The low levels of Li₂H₄⁹⁺ as a crossed double fork

Nucleus 1 (charge 3) is at (0,0,0.3); nucleus 2 (charge 3) is at (0,0,−0.3); nuclei 3,4 (charge 1) are at height z = 0.8, 0.25 from the z axis, at azimuths 0° and 180°; nuclei 5,6 (charge 1) are at height z = −0.8, 0.25 from the z axis, at azimuths 90° and 270°. They are held fixed. An electron in ℝ³, at distances r₁, …, r₆ from them, has H = −½Δ − 3/r₁ − 3/r₂ − 1/r₃ − 1/r₄ − 1/r₅ − 1/r₆ in atomic units. Which levels lie below −5.12, and in what order?

Bounds are rounded outwards (lower ones down, upper ones up). Gaps come from the printed bounds.

The point group D₂d makes the sites within {1,2} and {3–6} equivalent. Its 5 symmetry sectors are named here by a function that belongs to each, about the centroid, (s) being the invariant one; (x,y) is 2-fold. The second level of (s) is called 2(s). One s orbital on each of the 6 sites spans 2×(s), (x,y) and 2×(z), and the 18 p orbitals span 3×(s), 5×(x,y), 3×(z), (xy) and (xyz).

The table gives the distances Rᵢⱼ and, from their unrounded values, the potential of the other charges Zⱼ and ⟨H⟩ (rounded up) in each nucleus's own 1s orbital.
site | to 1 | to 2 | to 3 | to 4 | to 5 | to 6 | Σ Zⱼ/Rᵢⱼ | 1s energy
1 | 0 | 0.6 | 0.559 | 0.559 | 1.13 | 1.13 | 10.4 | −14.1
3 | 0.559 | 1.13 | 0 | 0.5 | 1.64 | 1.64 | 11.2 | −7.19

By Birman–Schwinger, the levels below −(3.2)²/2 are as many as the eigenvalues above 3.2 of Σ ZᵢPᵢₙ/n, where Zᵢ is site i's charge and Pᵢₙ projects on its shell n of Sturmians (hydrogen orbitals with exponent 3.2) in the inner product of −½Δ + 5.12. Past shell N, replacing 1/n by 0 can only lower that count, and by 1/(N+1) only raise it. The larger count is finite once 10/(N+1) < 3.2, from N = 3 on. Interval arithmetic gives these numbers of levels in each sector, and of states in all:
N | (s) | (x,y) | (z) | others | states | time
2 | ≥1 | ≥0 | ≥1 | ≥0 | ≥2 | 20 ms
3 | 2–3 | 1–2 | 1–2 | 0 | 5–9 | 50 ms
4 | 2–3 | 1–2 | 1–2 | 0 | 5–9 | 60 ms
6 | 3 | 2 | 2 | 0 | 9 | 0.1 s
So exactly 9 states, not counting spin, lie below −5.12.

Moving the exponent from 3.2 until a count changes encloses each level E.
level | N=4 (0.2 s) | N=8 (0.6 s) | N=12 (3.6 s) | functions | last gap/(−E)
1(s) | [−15.68, −14.85] | [−15.484, −15.385] | [−15.461, −15.427] | 567 | 0.2%
2(s) | [−7.77, −6.43] | [−7.501, −7.412] | [−7.484, −7.462] | 567 | 0.3%
3(s) | [−6.06, −5.03] | [−5.815, −5.738] | [−5.798, −5.779] | 567 | 0.3%
1(x,y) | [−7.90, −7.47] | [−7.824, −7.803] | [−7.8204, −7.8169] | 972 | 0.04%
2(x,y) | [−5.63, −4.66] | [−5.456, −5.412] | [−5.4484, −5.4412] | 972 | 0.1%
1(z) | [−12.0, −10.4] | [−11.65, −11.52] | [−11.619, −11.579] | 567 | 0.3%
2(z) | [−6.27, −4.25] | [−5.66, −5.43] | [−5.60, −5.54] | 567 | 1%
Of 16 pairs of levels in different sectors, these columns order 12, 15 and 16. N = 12 proves 1(s) < 1(z) < 1(x,y) < 2(s) < 3(s) < 2(z) < 2(x,y).

The first excitation, to 1(z), costs between 3.80 and 3.89.

With all lengths times 2, N = 12 gives 1(s) in [−10.15, −10.04], 1(z) in [−9.12, −8.96], 1(x,y) in [−5.5509, −5.5430], 2(s) in [−5.802, −5.783], 3(s) in [−4.670, −4.578], 2(z) in [−5.289, −5.208] and 2(x,y) in [−4.546, −4.529]. So on the way 1(x,y) crosses 2(s) and 3(s) crosses 2(z).